Boundary terms in a cluster bound for the Kondo lattice model on the stacked kagome lattice at n = 2/3

Spin-½ electrons move on an infinite three-dimensional lattice with sites A, B and C in each cell. Each site i also has a localized spin ½, labelled i′. Each cell's bonds, with the far end's cell offset in brackets, are of two types:
  α: A–B, A–C, B–C, B–A(1,0,0), C–A(0,1,0), B–C(1,−1,0)
  β (between layers): A–A(0,0,1), B–B(0,0,1), C–C(0,0,1)
Each site has six bonds.

  H = −Σ_bonds t T_ij + Σ_sites J_K S_i·S_i′,

with T_ij = Σ_σ (c†_iσ c_jσ + h.c.), n_i = n_i↑ + n_i↓ and S_i the spin at i. Here t = 1 and J_K = −4. There are n = 2/3 electrons per site, or 2 per cell, and e is the ground-state energy per site.

Take the cluster A000 B000 C000 A001, with sites numbered 1 to 4 in that order. Sites are named by position, so B100 is site B of cell (1,0,0). Which equalities between the means of equivalent operators raise its lower bound on e most, starting from equal weights?

Bounds are rounded outwards (lower ones down, upper ones up). Gaps and percentages come from the printed numbers.

Averaging a ground state over the lattice's symmetries keeps its energy and gives equivalent terms equal means. All sites are equivalent. So if a cluster operator h has the same total coefficient, for each type of term, as one cell of H − μ Σ n_i, then 3e − 2μ = ⟨h⟩, which is at least the lowest level λ of h over all sectors of particle number and Sᶻ. Each bound has its own best μ, and a cluster's means refer to a mixture of the lowest states of h with the right density. The cluster has the bonds α 12 13 23, β 14. Equal weights give
  h = −2(T_12 + T_13 + T_23) − 3 T_14 − 3(S_1·S_1′ + S_2·S_2′ + S_3·S_3′ + S_4·S_4′) − μ[0.75(n_1 + n_2 + n_3 + n_4)],
and e ≥ −3.6603 at μ ≈ −2.00. The largest sector has 346 states. Some of the means that should agree are (uncertified)
  S_1·S_1′ 0.064, S_2·S_2′ 0.078, S_4·S_4′ 0.120;
  T_12 1.012, T_23 1.108;
  n_1 0.845, n_2 0.561, n_4 0.700.

Upper bounds come from trial states. Uncorrelated sites, filled at random so as to minimize just the on-site terms, have energy −2/3. A Fermi sea among frozen local spins (hardly any net spin) gives e ≤ −2.0706. Separate rods holding 11/18 of the bonds, in matrix-product states of bond dimension 50, give e ≤ −1.7688. A gap is the distance from a lower bound to −2.0706, relative to the energy −2/3 + 2.0706 ≈ 1.4039 gained over the uncorrelated sites.

If operators F and G are equivalent in the lattice, a multiple of F − G may be added to h, and the best one forces ⟨F⟩ = ⟨G⟩. Below, operators are averaged over the permutations generated by (2 3). We write X_ij = Σ_σ (c†_iσ c_jσ + h.c.) n_i,−σ, Y_ij = Σ_σ (c†_iσ c_jσ + h.c.)(n_i,−σ − n_j,−σ)² and S_ij = ½ c†_i σ c_j + h.c. (σ being the Pauli matrices). For the five types of operator whose means disagree most, among simple ones on up to three orbitals, imposing just the most violated relation gives
  S_2′·S_3′ − S_1′·S_2′, with mean 0.663: e ≥ −3.6458;
  n_2 S_2′·S_3′ − n_1 S_1′·S_2′, with mean 0.486: e ≥ −3.6463;
  n_1 S_2′·S_3′ − n_2 S_1′·S_3′, with mean 0.443: e ≥ −3.6457;
  n_1 T_23 − n_2 T_13, with mean 0.381: e ≥ −3.5447;
  n_1 − n_2, with mean 0.284: e ≥ −3.6067.
Each step below makes such trials and keeps the best, reoptimizing all coefficients. An arrow is a translation, and ~ another symmetry.
step | F | G | their sites | ⟨F⟩, ⟨G⟩ before | both after | lower bound | its rise as a share of the starting gap
1 | n_1 T_23 | n_2 T_13 | A000 B000 C000 ~ B000 A000 C000 | 0.682, 0.301 | 0.414 | −3.5447 | 7.3%
2 | n_1 | n_2 | A000 ~ B000 | 0.735, 0.613 | 0.664 | −3.5379 | 0.4%
3 | Y_23 | Y_12 | B000 C000 ~ A000 B000 | 0.753, 0.608 | 0.630 | −3.5192 | 1.2%
4 | S_4·S_4′ | S_1·S_1′ | A001 → A000 | 0.134, 0.051 | 0.081 | −3.4743 | 2.8%
5 | S_2′·S_23 | S_2′·S_12 | B000 C000 ~ B000 A000 | 0.071, −0.001 | 0.029 | −3.4703 | 0.3%
6 | n_1 | n_4 | A000 → A001 | 0.692, 0.591 | 0.667 | −3.4643 | 0.4%
7 | S_2′·S_24 | S_4′·S_24 | B000 A001 ~ A001 B000 | −0.030, −0.075 | −0.032 | −3.4633 | 0.1%
8 | n_1 S_1′·S_2′ | n_2 S_2′·S_3′ | A000 B000 ~ B000 C000 | −0.119, −0.191 | −0.159 | −3.4625 | 0.1%
9 | X_42 | X_24 | A001 B000 ~ B000 A001 | 0.200, 0.165 | 0.168 | −3.4606 | 0.1%

At step 4 the largest mismatch, 0.181 between S_1·S_4′ and S_1′·S_4, would have gained 0.0012, against 0.0449 for the one kept. Steps 1, 3, 5, 7, 8 and 9 bring in operators that h did not contain. Rounded to three decimals, the final certificate, at μ = −1.295, adds to h
  0.704(n_1 T_23 − n_2 T_13) + 1.187(n_1 − n_2) + 0.584(Y_23 − Y_12) + 2.799(S_4·S_4′ − S_1·S_1′) + 0.811(S_2′·S_23 − S_2′·S_12) + 0.339(n_1 − n_4) + 0.152(S_2′·S_24 − S_4′·S_24) + 0.053(n_1 S_1′·S_2′ − n_2 S_2′·S_3′) + 0.194(X_42 − X_24).
With 0, 1, 2, … electrons the lowest levels are about 0.00, −4.50, −7.792, −7.792, −7.792, −7.63, −5.42, 0.40, 7.69. The proved minimum gives e ≥ [−7.7919 − 1.295 × 2]/3 ≥ −3.4607. A separate certificate, not shown, has less rounded coefficients, and its own minimum over all particle numbers gives −3.4606.

Optimizing the weights of H's terms imposes 5 relations and gives −3.4520. Whole families (on any orbitals, primed or not), with d_i = n_i↑ n_i↓, P_ij = c†_i↑ c†_i↓ c_j↓ c_j↑ + h.c. and R_kij = c†_k↑ c†_k↓ (c_i↓ c_j↑ + c_j↓ c_i↑) + h.c., add to that:
family | more relations | lower bound | share of that gap closed
+ S_k·S_ij | 6 | −3.4435 | 0.6%
+ n_k S_i·S_j | 16 | −3.4436 | 0.6%
+ d_k S_i·S_j | 16 | −3.4455 | 0.5%
+ S_i·S_j | 6 | −3.4490 | 0.2%
+ n_i d_j | 4 | −3.4502 | 0.1%
+ X_ij | 4 | −3.4509 | 0.1%
+ the families on up to two orbitals together | 20 | −3.4461 | 0.4%
+ the families on up to three orbitals together | 61 | −3.4306 | 1.5%
The single families' largest mismatches at the optimized weights are S_2′·S_23 0.055 against S_2′·S_12 −0.002; n_1 S_2′·S_3′ 0.078 against n_2 S_1′·S_3′ −0.279; d_1 S_2′·S_3′ 0.011 against d_2 S_1′·S_3′ −0.041; S_2′·S_3′ 0.115 against S_1′·S_2′ −0.406; n_4 d_2 0.041 against n_2 d_4 0.028; X_42 0.209 against X_24 0.172.
The families n_i n_j, d_i, n_k T_ij, P_ij, R_kij, Y_ij, d_k T_ij and d_i d_j, with nine relations in all, gain next to nothing alone and have no row. The last row took 5 s from a warm start, and the nine chosen relations reach 87% of its gain over their starting point.

The gap 1.3600 of the best bound splits among the terms of H by the difference of their uncertified means:
term | coefficient per site | mean in the bound | in the best trial state | part of the gap
S_i·S_i′ | −4 | 0.0799 | 0.0806 | −0.0028
T_ij on α bonds | −2 | 1.0648 | 0.6606 | 0.8084
T_ij on β bonds | −1 | 0.9813 | 0.4269 | 0.5544

Result: −3.4306 ≤ e ≤ −2.0706, a gap of 97%. The lower bound comes from adding the families on up to three orbitals together, by a separate certificate that is not shown.